Is there a gap in a chain of 3 species with biased exchange?

Each site of an infinite chain has the states |0⟩, |1⟩, |2⟩, and H = Σhᵢ, where hᵢ acts on 2 consecutive sites as P₁ + P₂ + P₃, with orthogonal projectors on
P₁: |01⟩ − 3|10⟩
P₂: |02⟩ − 4|20⟩
P₃: |12⟩ − 4|21⟩
Bound Δ, the infimum of the positive spectrum over all finite defects and domain walls between zero-energy states.

All bounds are rounded outwards (lower ones down, upper ones up). The percentage after “at least” comes from the printed bounds, and is rounded down.

The moves conserve the counts N(1) and N(2). Up to period 3, the repeating patterns on which no term acts are 0, 1 and 2.

Upper bounds. H maps a finite defect in such patterns only to other shapes and positions of it, and any positive level among these is at least Δ (z is the Bloch phase per step, tried at ±1). A search of hundreds of defects for low levels gave these examples:
- …000 2 000… only hops, in steps of 1. On it 17H = 17 − 4z − 4z⁻¹. At z = 1 this is 9/17.
- …000 1 000… only hops, in steps of 1. On it 10H = 10 − 3z − 3z⁻¹. At z = 1 this is 2/5.

On 3 sites, h₁+h₂ splits the strings on which it acts into connected classes:
001 010 100 (and 1 more with this spectrum): [[1,−3,0], [−3,10,−3], [0,−3,9]]/10, eigenvalues 0, 7/10, 13/10
002 020 200 (and 3 more with this spectrum): [[1,−4,0], [−4,17,−4], [0,−4,16]]/17, eigenvalues 0, 13/17, 21/17
012 021 102 120 201 210: [[27,−40,−51,0,0,0], [−40,170,0,0,−40,0], [−51,0,163,−40,0,0], [0,0,−40,170,0,−40], [0,−40,0,0,177,−51], [0,0,0,−40,−51,313]]/170, eigenvalues 0, 13/17 (×2), 21/17 (×2), 2

Lower bounds. Let εₘ be the least nonzero level of m consecutive terms with open ends. Terms more than 1 apart commute, so their products are ≥ 0, and ‖h‖ ≤ 1. Squaring the block and adding its translates, as Knabe did, then gives Δ ≥ (mεₘ − 1)/(m − 1). A semidefinite program also finds a γ for which H² − γH splits into positive m-term pieces and positive distant products, so Δ ≥ γ.
m | largest matrix | εₘ ≥ | in the class of | Knabe | unknowns in the program | γ | seconds
2 | 6 | 7/10 | 001 | 2/5 | 3 | 0.400000 | 0.03
3 | 12 | 0.5757 | 0001 | 0.363 | – | not run | 0.01
4 | 30 | 0.5145 | 00001 | 0.352 | – | not run | 0.02
5 | 90 | 0.4803 | 000001 | 0.350 | – | not run | 0.05
6 | 210 | 0.4594 | 0000001 | 0.351 | – | not run | 0.2

A short certificate, checked exactly, is M = {h₁,h₂} + ΣᵢΣ_P aᵢ(P) Pᵢ ≥ 0, where h = ΣP:
projector | a₁, a₂ | 1 − Σa
P₁ | 3/10, 3/10 | 2/5
P₂, P₃ | 1/3, 4/15 | 2/5
The anticommutators have total weight 1 at distance 1, as in H², and farther terms commute and have products ≥ 0. So the translates of M add up to at most H² − (2/5)H, and Δ ≥ 2/5. On each class of connected states on which a term acts, M is
001 010 100 (and 1 more with this spectrum): [[3,−12,9], [−12,48,−36], [9,−36,27]]/100, eigenvalues 0 (×2), 39/50
002 020 200 (and 3 more with this spectrum): [[68,−332,240], [−332,1653,−1300], [240,−1300,1360]]/4335, eigenvalues 0, 0.0478, 0.663
012 021 102 120 201 210: eigenvalues 0, 0.0372, 0.0478, 0.642, 0.663, …

The certificate meets the last defect's level, so Δ = 2/5 exactly. The level ε₆ exceeds Δ by at least 14%.